Raising a 2-RDM bound without knowing the answer: 10 electrons in 8 orbitals of formamidine with its C–N3 bond stretched to 3.15 Å

Formamidine (CH₄N₂, SMILES NC=N, with its heavy atoms numbered from the left), with its C–N3 bond stretched from 1.26 to 3.15 Å. Bond lengths in Å: N1–C 1.36; C–H6 1.09. We keep 10 electrons in 8 localized RHF/cc-pVDZ orbitals, and freeze the other 14. Filled in the mean field: 1 = σ(C–H6), 2 = sp(N3), 3 = π(N1–C), 4 = sp(C), 5 = p(N3). Empty: 6 = π*(N1–C), 7 = p′(N3), 8 = σ*(C–H6).

H = Σ h_pq E_pq + ½ Σ (pq|rs)(E_pq E_rs − δ_qr E_ps), where E_pq = a_p†a_q + b_p†b_q, and a and b annihilate up and down electrons. Our bounds are for this finite model, defined by these rounded integrals, with h_pq = h_qp, (pq|rs) = (qp|rs) = (rs|pq) and all others zero. Repulsion integrals under 4 were replaced by their mean field. All energies are in millihartree.
h11 = −3446, h22 = −3628, h33 = −2834, h44 = −3300, h55 = −3165, h66 = −3023, h77 = −3277, h88 = −2564, h12 = 1, h13 = 7, h14 = −148, h17 = −15, h18 = −345, h24 = −19, h27 = 101, h28 = −4, h34 = 10, h35 = −1, h36 = 239, h47 = −11, h48 = −1, h56 = −24, h67 = −1, h68 = −3, h78 = −4
(11|11) = 711, (11|22) = 154, (11|33) = 311, (11|44) = 423, (11|55) = 145, (11|66) = 467, (11|77) = 154, (11|88) = 642, (22|22) = 758, (22|33) = 133, (22|44) = 207, (22|55) = 634, (22|66) = 164, (22|77) = 662, (22|88) = 156, (33|33) = 570, (33|44) = 325, (33|55) = 131, (33|66) = 426, (33|77) = 137, (33|88) = 311, (44|44) = 625, (44|55) = 195, (44|66) = 502, (44|77) = 213, (44|88) = 442, (55|55) = 668, (55|66) = 157, (55|77) = 623, (55|88) = 147, (66|66) = 558, (66|77) = 168, (66|88) = 467, (77|77) = 721, (77|88) = 157, (88|88) = 634
(13|13) = 6, (14|14) = 20, (16|16) = 36, (18|18) = 153, (25|25) = 106, (27|27) = 113, (34|34) = 9, (36|36) = 95, (38|38) = 4, (46|46) = 61, (47|47) = 10, (48|48) = 32, (57|57) = 35, (68|68) = 27
(11|14) = 11, (11|17) = −10, (11|18) = 8, (11|27) = −13, (11|36) = −75, (11|47) = 32, (11|48) = 42, (22|14) = 5, (22|17) = 9, (22|18) = 11, (22|28) = 4, (22|36) = −15, (22|47) = −39, (22|48) = −4, (22|56) = 8, (33|14) = −9, (33|17) = −5, (33|18) = 53, (33|27) = −12, (33|36) = 96, (33|47) = 21, (33|48) = −17, (33|78) = −4, (44|14) = 25, (44|18) = 103, (44|27) = −26, (44|36) = −82, (44|47) = 46, (44|48) = −15, (55|14) = 4, (55|17) = 8, (55|18) = 11, (55|36) = −13, (55|47) = −36, (55|48) = −5, (55|56) = 8, (66|14) = 18, (66|17) = −4, (66|18) = 110, (66|27) = −17, (66|36) = −54, (66|47) = 39, (66|56) = −4, (77|14) = 4, (77|17) = 10, (77|18) = 14, (77|27) = −5, (77|36) = −15, (77|47) = −43, (77|48) = −6, (77|56) = 7, (88|14) = 6, (88|17) = −9, (88|27) = −14, (88|36) = −74, (88|47) = 34, (88|48) = 31
(13|16) = −14, (13|38) = 4, (13|46) = −9, (13|68) = −10, (14|18) = 17, (14|36) = −10, (14|48) = 16, (16|34) = −8, (16|38) = −10, (16|46) = 26, (16|68) = 27, (18|36) = −26, (18|47) = 11, (18|48) = −13, (18|78) = −4, (24|27) = −10, (34|46) = −22, (34|68) = −6, (36|47) = −8, (36|48) = −6, (38|46) = −5, (38|68) = −10, (46|67) = 6, (46|68) = 20, (48|78) = 4

We want a good lower bound on the energy E of the lowest singlet, and will compare with a trial state only at the end. The variational 2-RDM (two-electron reduced density matrix) lower bound, or bootstrap, is a semidefinite program. Its unknowns are the one- and two-body moments (expectation values), and it minimizes ⟨H⟩ under conditions that the true state meets. The moments that it finds, the minimizer, need not be those of any state. They can be taken real, and averaged over spin rotations. We start with the sum rules ⟨N⟩ = 10, ⟨E_pq N⟩ = 10⟨E_pq⟩ and ⟨S²⟩ = 0, and with ⟨O†O⟩ ≥ 0 for every O that removes two electrons (the P condition), adds two (Q) or moves one (G). At each step we try further conditions, going on to larger ones, up to a limit, if none gains much. We shortlist them by their results, and from that list keep the cheapest that gains at least half as much as the best.

For orbital 1, say, α1 = a1†a1, β1 = b1†b1, α1′ = 1 − α1, n1 = E11, m1 = 2 − n1, S1 is its spin, and z1, s1 and d1 project on zero, single and double occupation. Numbers are computed in floating point unless they are called proved. Proved bounds are rounded outwards. Unproved energies and gains can be off by 1 in their last digit, as we round them so that they add up. Working uses the printed numbers, an expectation value given without working uses the unrounded moments, and a 0 may be a small number rounded.

Step 1. P, Q and G give −19130.815. We show a few of the moments, rounded, in units of 10⁻⁴.
moment | meaning | minimizer
n7 | electrons in p′(N3) | 3499
m5 | holes in p(N3) | 2946
m4 | holes in sp(C) | 920
m5n7 | holes in p(N3) times electrons in p′(N3) | 5619
m4n7 | holes in sp(C) times electrons in p′(N3) | 1089
m4n6 | holes in sp(C) times electrons in π*(N1–C) | 1055
S4·S7 | spin correlation of sp(C) and p′(N3) | −473
S6·S7 | spin correlation of π*(N1–C) and p′(N3) | −222
S4·S5 | spin correlation of sp(C) and p(N3) | −164
E75² | a pair from p(N3) to p′(N3) | −6360
E63² | a pair from π(N1–C) to π*(N1–C) | −2255
E81² | a pair from σ(C–H6) to σ*(C–H6) | −1994

Erdahl's T1 condition is ⟨O†O + OO†⟩ ≥ 0 for any sum O of products of three annihilators. The three-body terms cancel. T2 is like T1, but for products of a creator followed by two annihilators. The negative eigenvalues of the whole T1 matrix, over spin orbitals, add up to −2735 in those units, with most weight on products of the orbitals 577 (14%), 148 (9%), 346 (9%) and 168 (6%). Those of T2 add up to −15384, led by 4†57 (5%), 7†46 (4%), 7†36 (3%) and 6†18 (3%).

To find the numbered tests, we scan thousands of simple inequalities at the minimizer, and pick a few that it breaks, favouring short ones with a large estimated gain.

(1) X = n7 − m2 − m5, the electrons in sp(N3), p(N3) and p′(N3) less 4, takes integer values, so X² ≥ X.
⟨X⟩ = ⟨n7 − m2 − m5⟩ = 3499 − 119 − 2946 = 434
⟨X²⟩ = ⟨m2 + m5 + n7 + 2 z2 + 2 z5 + 2 d7 + 2 m2m5 − 2 m2n7 − 2 m5n7⟩ = 119 + 2946 + 3499 + 2(59) + 2(1305) + 2(1262) + 2(7) − 2(237) − 2(5619) = 118
⟨½X(X − 1)⟩ = ½(118) − ½(434) = −158, which is impossible.

(2) An odd number of electrons in sp(N3) and p(N3) leaves a net spin. With Y = m2 + m5 − 2 n7 + 1 and T = S2 + S5, Y + 2Tz is odd, so its square is at least 1, and averaging over rotations gives 3Y² + 4T² ≥ 3.
⟨Y²⟩ = ⟨1 + 3 m2 + 3 m5 + 2 z2 + 2 z5 + 8 d7 + 2 m2m5 − 4 m2n7 − 4 m5n7⟩ = 10000 + 3(119) + 3(2946) + 2(59) + 2(1305) + 8(1262) + 2(7) − 4(237) − 4(5619) = 8609
⟨T²⟩ = ⟨¾ s2 + ¾ s5 + 2 S2·S5⟩ = ¾(1) + ¾(335) + 2(2) = 256
⟨3Y² + 4T² − 3⟩ = 3(8609) + 4(256) − 30000 = −3149, which is impossible.

T2′ extends T2 by letting each of its two squares add its own single annihilators, on any of the same orbitals, to O. Braces limit O to some orbitals. Three sets in braces give the orbitals for each of O's three factors. Doublet or quartet limits O to that spin.
A condition's cost is its number of Lagrange multipliers: one for an equation or inequality, and r(r + 1)/2 for each spin block with r rows, which makes 6304 for P, Q and G. Its least eigenvalue is that of its matrix at the current minimizer, in the moments' units, with a row for each distinct product of operators. Its gain is the rise in the bound when we add it and solve again.
To search for good orbitals for a type of condition, we estimate the gains of many choices, solve with up to three of the most promising, and list the best. Other candidates may just take the orbitals of a numbered test. In all we solve with 11 conditions, and list 7.
condition | cost | least eigenvalue | gain
(1) alone | 1 | – | 1.053
(2) alone | 1 | – | 0.527
(1) for every choice of orbitals | 56 | – | 1.053
T2′ on {4,6} | 81 | −79 | 0.235
doublet T2 on {1,3,4,6}†{1,8}{4,8} | 406 | −67 | 1.014
T1 on {6,8}{1,3,6}{1,3,4,8} | 480 | −107 | 2.630
T2 on {1,3,4,6}†{1}{1,3,4,8} | 484 | −45 | 1.370
We keep T1 on {6,8}{1,3,6}{1,3,4,8}, and the bound rises to −19128.185.

Step 2. From here on we mostly pick moments that have changed a lot, or that a test below depends on.
moment | meaning | last minimizer | minimizer
m3 | holes in π(N1–C) | 357 | 301
m4n6 | holes in sp(C) times electrons in π*(N1–C) | 1055 | 1093
S2·S5 | spin correlation of sp(N3) and p(N3) | 2 | 3
S4·S7 | spin correlation of sp(C) and p′(N3) | −473 | −333
E75² | a pair from p(N3) to p′(N3) | −6360 | −6653

The negative eigenvalues of T1 add up to −2461, led by 577 (12%), 477 (8%), 446 (6%) and 467 (6%). Those of T2 add up to −14995, led by 4†57 (4%), 5†47 (4%), 7†46 (4%) and 4†47 (2%).

(3) The spin of p(N3) can couple to sp(N3) only while that holds one electron, and S2·S5 is −¾ in a singlet and ¼ in a triplet. So S2·S5 ≤ ¼ s2.
⟨¼ s2 − S2·S5⟩ = ¼(1) − 3 = −2.75, which is impossible.

(4) An orbital that is empty or doubly occupied acts as a spin ½ (Anderson's pseudospin), which adding a pair flips. W = ¼[(n3 − 1)(n4 − 1) + (E34² + E43²)] is a product of the pseudospins of π(N1–C) and sp(C). It is ¼ or −¾ if neither is singly occupied, and otherwise 0. So W ≤ ¼(1 − s4).
⟨¼(1 − s4) − W⟩ = ⟨¼ m3 + ½ z4 − ¼ m3m4 − ½ E43²⟩ = ¼(301) + ½(147) − ¼(174) − ½(228) = −8.75, which is impossible.

(5) X = m3 + m4 − n6, or 4 less the electrons in π(N1–C), sp(C) and π*(N1–C), takes integer values, so X² ≥ X.
⟨X⟩ = ⟨m3 + m4 − n6⟩ = 301 + 842 − 927 = 216
⟨X²⟩ = ⟨m3 + m4 + n6 + 2 z3 + 2 z4 + 2 d6 + 2 m3m4 − 2 m3n6 − 2 m4n6⟩ = 301 + 842 + 927 + 2(121) + 2(147) + 2(257) + 2(174) − 2(564) − 2(1093) = 154
⟨½X(X − 1)⟩ = ½(154) − ½(216) = −31, which is impossible.

We can ask that a few orbitals have a positive reduced density matrix, with only the electron numbers and spins that the other orbitals can complete. Its higher moments are new unknowns, shared with any other condition on those orbitals. Three-positivity is ⟨O†O⟩ ≥ 0 for every O with terms of degree one and three, with the three-body moments as new unknowns. A density matrix has a row for each allowed state. Higher moments are chosen to make the least eigenvalue as large as possible, even where kept conditions share them.
We solve with 22 conditions, and list 12. From a long list like this one we also drop some at random, but never the best of all.
condition | cost | least eigenvalue | gain
(5) alone | 1 | – | 0.047
(3) alone | 1 | – | 0.014
density matrix of {3,4} | 15 | −5.0 | 0.027
density matrix of {2,5} | 15 | −1.3 | 0.014
(4) for every choice of orbitals | 56 | – | 0.021
(5) for every choice of orbitals | 56 | – | 0.047
T2′ on {1,4} | 81 | −15 | 0.214
T2 on {1,3,4,6}†{1}{1,3,4,8} | 484 | −28 | 0.765
T1 on {1,4,6,7,8} | 875 | −96 | 1.231
three-positivity on {1,4,8} | 1094 | −60 | 1.532
density matrices of {1,3,4,6} and {1,4,6,8} | 1804 | −2.4 | 3.702
quartet T2 on {1,4,6,7}†{1,5,6,7,8}{4,5,6,7,8} | 1830 | −137 | 1.713
We keep the density matrices of {1,3,4,6} and {1,4,6,8}, and the bound rises to −19124.483.

Step 3.
moment | meaning | last minimizer | minimizer
m4 | holes in sp(C) | 842 | 452
m5 | holes in p(N3) | 3119 | 3046
n7 | electrons in p′(N3) | 3466 | 3233
S4·S7 | spin correlation of sp(C) and p′(N3) | −333 | −121
E75² | a pair from p(N3) to p′(N3) | −6653 | −6874

The negative eigenvalues of T1 add up to −1518, led by 577 (11%), 477 (10%), 467 (10%) and 158 (7%). Those of T2 add up to −7528, led by 5†47 (5%), 5†46 (4%), 4†57 (4%) and 4†47 (3%).

(6) This tests the amplitude for moving a pair from sp(N3) to p′(N3) with the T1 operators u = a5a7b7, v = b4a5a7, w = a4b5a7 and x = a2b2a5, writing (u,v) for ⟨u†v + vu†⟩.
(u,u) = ⟨α5α7β7 + α5′α7′β7′⟩ = ⟨½ m5 + d7 − ½ m5n7⟩ = 32
(v,v) = ⟨β4α5α7 + β4′α5′α7′⟩ = ⟨½ n7 + ¼ m4m5 − ¼ m4n7 − ¼ m5n7 − ⅓ S4·S5 − ⅓ S4·S7 + ⅓ S5·S7⟩ = 156
(w,w) = ⟨α4β5α7 + α4′β5′α7′⟩ = ⟨½ n7 + ¼ m4m5 − ¼ m4n7 − ¼ m5n7 − ⅓ S4·S5 + ⅓ S4·S7 − ⅓ S5·S7⟩ = 92
(x,x) = ⟨α2β2α5 + α2′β2′α5′⟩ = ⟨1 − m2 − ½ m5 + z2 + ½ m2m5⟩ = 8418
(u,v) = ⟨−b7†b4α5′ + b7†b4α7⟩ = ⟨½ E74n7 − ⅓ E74m5 + ⅙ E75E54⟩ = 74
(u,w) = ⟨−a5†b7†b5a4⟩ = ⟨⅙ E74m5 − ⅓ E75E54⟩ = 21
(u,x) = ⟨a7†b7†b2a2⟩ = ⟨½ E72²⟩ = −713
(v,w) = ⟨−a4†b5†b4a5⟩ = ⟨⅔ S4·S5⟩ = −21
(v,x) = ⟨a7†b4†b2a2⟩ = ⟨½ E42E72⟩ = −26
(w,x) = 0
For O = 11u − 4v − 2w + x, (O,O) = 121(32) + 16(156) + 4(92) + 8418 − 88(74) − 44(21) + 22(−713) + 16(−21) − 8(−26) − 4(0) = −8096, which is impossible.

We solve with 19 conditions, and list 12.
condition | cost | least eigenvalue | gain
(6) alone | 1 | – | 0.282
T1 on {3,7}{3,4,5,6}{4,5,6,7} | 573 | −57 | 0.184
T2 on {4,6,7}†{6,7}{3,4,7} | 681 | −91 | 0.259
density matrix of {4,6,7,8} | 902 | −2.0 | 0.896
density matrix of {2,4,5,7} | 902 | −3.3 | 1.133
doublet T2 on {3,4,5,6}†{4,5,7}{5,6,7} | 1596 | −71 | 0.172
T2′ on {3,4,6,7} | 2928 | −96 | 0.386
quartet T2 on {4,6,7,8}†{1,4,5,6,7,8}{3,4,5,6,7,8} | 3570 | −99 | 0.515
T1 on {1,3,4,5,8}{3,4,6,7,8}{1,3,5,6,7,8} | 6516 | −89 | 0.859
T1 on {2,3,4,5,6,7,8} | 6958 | −110 | 0.772
all of T1 | 15792 | −115 | 1.314
doublet T2 on {3,4,6,7}†{1,3,4,5,6,7,8}{1,3,4,5,6,7,8} | 19306 | −104 | 0.496
We keep the density matrix of {2,4,5,7}, and the bound rises to −19123.350.

Step 4.
moment | meaning | last minimizer | minimizer
m1m4 | holes in σ(C–H6) times holes in sp(C) | 45 | 34
S4·S7 | spin correlation of sp(C) and p′(N3) | −121 | −38
S6·S7 | spin correlation of π*(N1–C) and p′(N3) | −83 | 5
E87 | an electron from p′(N3) to σ*(C–H6) | 139 | 175
E75² | a pair from p(N3) to p′(N3) | −6874 | −6926

The negative eigenvalues of T1 add up to −940, led by 168 (9%), 148 (8%), 467 (8%) and 557 (7%). Those of T2 add up to −4620, led by 5†46 (5%), 7†18 (4%), 5†18 (2%) and 6†18 (2%).

(7) This tests the amplitude for moving an electron from p′(N3) to σ*(C–H6) with the T1 operators u = a1a4a8, v = a1a3a6 and w = a1a4a7.
(u,u) = ⟨α1α4α8 + α1′α4′α8′⟩ = ⟨½ n8 + ¼ m1m4 − ¼ m1n8 − ¼ m4n8 + ⅓ S1·S4 + ⅓ S1·S8 + ⅓ S4·S8⟩ = 2
(v,v) = ⟨α1α3α6 + α1′α3′α6′⟩ = ⟨½ n6 + ¼ m1m3 − ¼ m1n6 − ¼ m3n6 + ⅓ S1·S3 + ⅓ S1·S6 + ⅓ S3·S6⟩ = 117
(w,w) = ⟨α1α4α7 + α1′α4′α7′⟩ = ⟨½ n7 + ¼ m1m4 − ¼ m1n7 − ¼ m4n7 + ⅓ S1·S4 + ⅓ S1·S7 + ⅓ S4·S7⟩ = 1471
(u,v) = ⟨a4†a8†a6a3⟩ = ⟨⅙ E43E86 − ⅙ E83E46⟩ = 12
(u,w) = ⟨a8†a7 − a8†a7α1′ − a8†a7α4′⟩ = ⟨½ E87 − ⅙ E87m1 − ⅙ E87m4 − ⅙ E81E17 − ⅙ E84E47⟩ = 90
(v,w) = ⟨a4†a7†a6a3⟩ = ⟨⅙ E43E76 − ⅙ E73E46⟩ = −1
For O = 20u − 2v − w, (O,O) = 400(2) + 4(117) + 1471 − 80(12) − 40(90) + 4(−1) = −1825, which is impossible.

We solve with 8 conditions, and list 6.
condition | cost | least eigenvalue | gain
(7) with any coefficients | 6 | −4.8 | 0.099
T1 on {1}{3,4}{6,7,8} | 99 | −4.8 | 0.100
T1 on {1,3,4,6}{1,4,6,8}{1,4,6,7,8} | 1980 | −18 | 0.393
T2′ on {1,4,7,8} | 2928 | −35 | 0.210
all of T1 | 15792 | −51 | 0.617
doublet T2 on {1,4,5,6,7,8}†{1,4,5,6,7}{1,4,5,6,7,8} | 22155 | −66 | 0.277
We keep T1 on {1,3,4,6}{1,4,6,8}{1,4,6,7,8}, and the bound rises to −19122.957.

We stop here, as the conditions' gains have become small next to their total so far.

How much is still missing? The bound has risen by 7.858, while the sum of T2's negative eigenvalues, in units of 10⁻³, has gone from −1538 to −486. But that sum can't see what T2 itself misses, so a small one doesn't mean a small gap. To know, we need an upper bound.
A configuration lists the number of electrons in each orbital. The upper bound comes from a trial state, here the lowest singlet eigenvector, at −19121.915. Its main configurations, with their weights rounded down, are 22222000 82.4%, 22220020 13.7%, 22022200 0.84%, 22202200 0.77%, 02222002 0.62%, 20222020 0.61%. So the gap was 8.900 and is now 1.042, with 88% of it closed.

These four additions cost 5166. Leaving out each addition in turn would lose 0.000, 1.699, 1.034 and 0.393. So T1 on {6,8}{1,3,6}{1,3,4,8} could now be dropped. For comparison, P, Q and G would leave 2.718 with all of T1 at a cost of 15792, or 0.208 with all of T2′ at a cost of 164856.

For the conditions that we kept, the Lagrange multipliers write H as a constant plus terms with nonnegative expectation values (a sum-of-squares certificate, too long to print). Rounding them and the trial state, checking in exact arithmetic and rounding the result outwards proves −19122.959 ≤ E ≤ −19121.914.
Evaluating the certificate in the trial state shows where the remaining gap is, rounded so as to add up: 0.055 in P, 0.139 in Q, 0.376 in G, 0.116 in the density matrices of {1,3,4,6} and {1,4,6,8}, 0.167 in the density matrix of {2,4,5,7} and 0.189 in T1 on {1,3,4,6}{1,4,6,8}{1,4,6,7,8}. The other condition has under 0.001.